Forces and potentials from energy bounds for ¹Σ⁺ and ³Σ⁺ in two electrons on three charges 5/4 (line with spacings R and 3R/2, R = 1.25 bohr)

Two electrons move in the continuum around fixed point charges: X(1), X(2) and X(3) lie on a line in that order, with spacings R and 3R/2, where R = 1.25. In atomic units Ĥ = h₁ + h₂ + 1/r₁₂, with h = −∇²/2 − (5/4)/r_X(1) − (5/4)/r_X(2) − (5/4)/r_X(3). Energies omit the Coulomb energy among the centres, (25/16)/1.25 + (25/16)/1.875 + (25/16)/3.125 ≈ 2.583. The point group is C∞v, of whose rotations about the z axis only multiples of 45° are used to sort the states. In each of the sectors ¹Σ⁺ (totally symmetric) and ³Σ⁺, the levels are E₀ ≤ E₁ ≤ …, with each multiplet counted once. What does an enclosure of E₀ prove about the exact state?

Bounds are rounded outwards (lower ones and ρ down, upper ones up), and the factor 2λ + 2c − s is rounded up. Relative widths come from the printed numbers.

Certified lower bounds on the levels of h include −2.4751 (1σ), −1.8261 (2σ), −1.2739 (3σ) and −0.9083 (4σ). Their sums bound the levels of Ĥ, as the repulsion is positive. Bazley's projection, 1/r₁₂ ≥ (Q r₁₂ Q)⁻¹ with Q spanned by the pairs of 43 orbitals, restores part of it:

sector | some low configurations without repulsion | Bazley's E₀ ≥ | Bazley's E₁ ≥
¹Σ⁺ | (1σ)² −4.9502, 1σ 2σ −4.3012, 1σ 3σ −3.7490 | −4.2001 | −3.6924
³Σ⁺ | 1σ 2σ −4.3012, 1σ 3σ −3.7490, 1σ 4σ −3.3834 | −3.8640 | −3.2742

A normalized ψ of K correlated Gaussians has λ = ⟨Ĥ⟩ and r = (Ĥ − λ)ψ. Even with half its kinetic energy, h is certified to stay above −3.5. So with T the electrons' kinetic energy and any s > 0, Ĥ + c ≥ (T + s)/2 for c = 7 + s/2. Given ρ ≤ E₁ and μ ≥ ⟨r|(Ĥ + c)⁻¹|r⟩, the weighted Temple inequality bounds λ − E₀ by ε = μ(ρ + c)/(ρ − λ). Where Bazley's bound on E₀ is closer, ε is the distance to that. The part χ of ψ orthogonal to the exact state lies above ρ and has ⟨χ|Ĥ − E₀|χ⟩ ≤ ε, so ‖χ‖² ≤ b = ε/(ρ − λ) and ⟨χ|T|χ⟩ ≤ τ = 2ε + (2λ + 2c − s)b. By hydrogen's inequality ⟨χ|1/r|χ⟩ ≤ ‖χ‖‖∇χ‖, its 1/r₁₂ is at most √(bτ), and its Σ1/r over both electrons twice that. For an operator A ≥ 0, √⟨A⟩ obeys the triangle inequality, so the exact mean lies between the two values (√⟨ψ|A|ψ⟩ ± √⟨χ|A|χ⟩)², once the larger is divided by 1 − b. Each step is rounded outwards, with μ covering the rounding of λ, and each ± has one more unit in its last digit for the rounding of the root before it.

¹Σ⁺ has ρ = −3.693, s = 1 and c = 7.5. Some smaller bases give:

K | λ | μ | ε | b | τ | √(T in ψ) ± √τ | exact T
32 | −4.1716 | 0.00409 | 0.0285 | 0.0596 | 0.395 | 1.339 ± 0.630 | [0.5, 4.2]
64 | −4.17306 | 0.000537 | 0.00426 | 0.00888 | 0.0588 | 1.340 ± 0.244 | [1.2, 2.6]
128 | −4.173256 | 4.68×10⁻⁵ | 0.000371 | 0.000773 | 0.00512 | 1.3403 ± 0.0717 | [1.60, 2.00]

At K = 256 (39 s), λ = −4.1732717 and μ = 4.85×10⁻⁶. Rounding up, ε = 0.0000385, b = 0.0000385/0.4802717 = 8.02×10⁻⁵, τ = 2·0.0000385 + 5.66·8.02×10⁻⁵ = 0.000531 and √(bτ) = 0.000207.

A | mean in ψ | its root ± √(bound in χ) | exact mean | relative width
T | 1.79648 | 1.3403 ± 0.0232 | [1.73, 1.86] | 7.2%
1/r₁₂ | 0.66176 | 0.8135 ± 0.0145 | [0.638, 0.686] | 7.3%
Σ1/r_X(1) | 1.84200 | 1.3572 ± 0.0205 | [1.78, 1.90] | 6.5%
Σ1/r_X(2) | 2.26470 | 1.5049 ± 0.0205 | [2.20, 2.33] | 5.7%
Σ1/r_X(3) | 1.19850 | 1.0948 ± 0.0205 | [1.154, 1.244] | 7.5%

³Σ⁺ has ρ = −3.275, s = 2 and c = 8. Some smaller bases give:

K | λ | μ | ε | b | τ | √(T in ψ) ± √τ | exact T
32 | −3.8568 | 0.00282 | 0.0072 | 0.0124 | 0.0924 | 1.457 ± 0.305 | [1.3, 3.2]
64 | −3.85797 | 0.000369 | 0.00300 | 0.00515 | 0.0384 | 1.457 ± 0.197 | [1.5, 2.8]
128 | −3.858111 | 3.29×10⁻⁵ | 0.000267 | 0.000458 | 0.00342 | 1.4571 ± 0.0586 | [1.95, 2.30]

At K = 256 (45 s), λ = −3.8581230 and μ = 3.62×10⁻⁶. Rounding up, ε = 0.0000294, b = 0.0000294/0.5831230 = 5.05×10⁻⁵, τ = 2·0.0000294 + 6.29·5.05×10⁻⁵ = 0.000377 and √(bτ) = 0.000138.

A | mean in ψ | its root ± √(bound in χ) | exact mean | relative width
T | 2.12316 | 1.4571 ± 0.0196 | [2.06, 2.19] | 6.1%
1/r₁₂ | 0.41820 | 0.6467 ± 0.0119 | [0.402, 0.434] | 7.7%
Σ1/r_X(1) | 1.67680 | 1.2949 ± 0.0168 | [1.633, 1.721] | 5.2%
Σ1/r_X(2) | 1.80083 | 1.3420 ± 0.0168 | [1.756, 1.847] | 5.1%
Σ1/r_X(3) | 1.64196 | 1.2814 ± 0.0168 | [1.599, 1.686] | 5.3%

The total energy E is E₀ ∈ [λ − ε, λ] plus the centres' own [2.5833, 2.5834]. The virial theorem gives the force on a uniform stretch, −R dE/dR = E + ⟨T⟩:

state | E | E + ⟨T⟩ | dE/dR | the frame tends to
¹Σ⁺ | [−1.5901, −1.5898] | [0.1399, 0.2702] | [−0.22, −0.11] | expand
³Σ⁺ | [−1.2749, −1.2747] | [0.7851, 0.9153] | [−0.74, −0.62] | expand

The exact means are ordered as follows.
T: ¹Σ⁺ < ³Σ⁺
1/r₁₂: ³Σ⁺ < ¹Σ⁺
Σ1/r_X(1): ³Σ⁺ < ¹Σ⁺
Σ1/r_X(2): ³Σ⁺ < ¹Σ⁺
Σ1/r_X(3): ¹Σ⁺ < ³Σ⁺